Spectral gap of a quantum graph with nine vertices and eleven wires

The wires are AB, AC, AH, BD, BF, DE, EF, EI of length 1; CD, CF, FG of length 3. The Hamiltonian is −d²/dx², with ψ continuous and outgoing slopes that add up to zero at each vertex, so λ₁ = 0. Bound the gap λ₂. Then enclose the next levels.

Bounds are rounded outwards (lower ones down, upper ones up). Percentages and ratios come from the printed bounds.

Cutting AH, EI or FG disconnects the graph, so rearrangement compares it only with an interval of the same length 17 (Nicaise): λ₂ ≥ π²/289 ≥ 0.0341.

From above, take ψ linear on each wire, with A = −2, B = −1, C = −2, D = −1, E = 0, F = 1, G = 8, H = −2, I = 0.

wire | ℓ | ∫ψ′² | ∫ψ | ∫ψ²
AB | 1 | 1 | −3/2 | 7/3
AC | 1 | 0 | −2 | 4
AH | 1 | 0 | −2 | 4
BD | 1 | 0 | −1 | 1
BF | 1 | 4 | 0 | 1/3
CD | 3 | 1/3 | −9/2 | 7
CF | 3 | 3 | −3/2 | 3
DE | 1 | 1 | −1/2 | 1/3
EF | 1 | 1 | 1/2 | 1/3
EI | 1 | 0 | 0 | 0
FG | 3 | 49/3 | 27/2 | 73
all | 17 | 80/3 | 1 | 286/3

With its mean removed, λ₂ ≤ (80/3)/(286/3 − 1²/17) = 1360/4859 ≤ 0.2799.

On all such functions, ∫ψ′² − 0.27∫ψ² has the diagonal (2.73, 2.73, 1.037, 1.883, 2.73, 1.947, 0.06333, 0.91, 0.91) and the off-diagonals −1.045 for ℓ = 1 and −0.4683 for ℓ = 3. Of its pivots 2.73, 2.33, 0.568, 0.676, 1.11, −9.02, 0.088, 0.109, 0.519, one is negative, so these functions' gap exceeds 0.27. The rest of a general ψ vanishes at the vertices, adds its energy without a cross term, and costs at least π²/9. By Cauchy–Schwarz, 1/λ₂ ≤ 1/0.27 + 9/π², so λ₂ ≥ 0.2166. Dividing the wires into equal elements, the same two arguments give:

length | nodes | lower | upper | width/upper | time
1 | 15 | 0.2363 | 0.2422 | 2.4% | 2 ms
1/2 | 32 | 0.2371 | 0.2386 | 0.63% | 3 ms
1/4 | 66 | 0.23735 | 0.23772 | 0.16% | 5 ms
1/8 | 134 | 0.237407 | 0.237497 | 0.038% | 10 ms

On a wire of length ℓ, a solution of energy k² is fixed by its end values, which allows an exact count. The number of levels below k² is Σ⌊kℓ/π⌋ plus the number of negative Gaussian pivots of the vertex matrix with diagonal Σ cot kℓ and off-diagonals −1/sin kℓ.

Here every kℓ is below π, so only the pivots count.

k | pivots, A to I | count
0.48726 | 5.66, 4.86, 1.17, 1.36, 2.30, −19.4, 0.162, 0.010, 0.0040 | 1
0.48727 | 5.66, 4.86, 1.17, 1.36, 2.30, −19.4, 0.162, 0.0095, −0.050 | 2

The count alone gives 0.2374223 ≤ λ₂ ≤ 0.2374321, and its lower bound is 7.0 times the first one.

The same count encloses the next levels, here beside Friedlander's lower bound (nπ/34)² and the levels ((n − 1)π/17)² of an interval, which are no bound in general.

n | Friedlander | interval | lower | upper
3 | 0.0768 | 0.137 | 0.5343 | 0.5344
4 | 0.136 | 0.307 | 0.7851 | 0.7852
5 | 0.213 | 0.546 | 0.8290 | 0.8291
6 | 0.307 | 0.854 | 1.401 | 1.403
7 | 0.418 | 1.23 | 1.999 | 2.001
8 | 0.546 | 1.67 | 2.467 | 2.468
9 | 0.691 | 2.19 | 2.983 | 2.984
10 | 0.853 | 2.77 | 3.831 | 3.832
11 | 1.03 | 3.42 | 4.977 | 4.978
12 | 1.22 | 4.13 | 5.086 | 5.088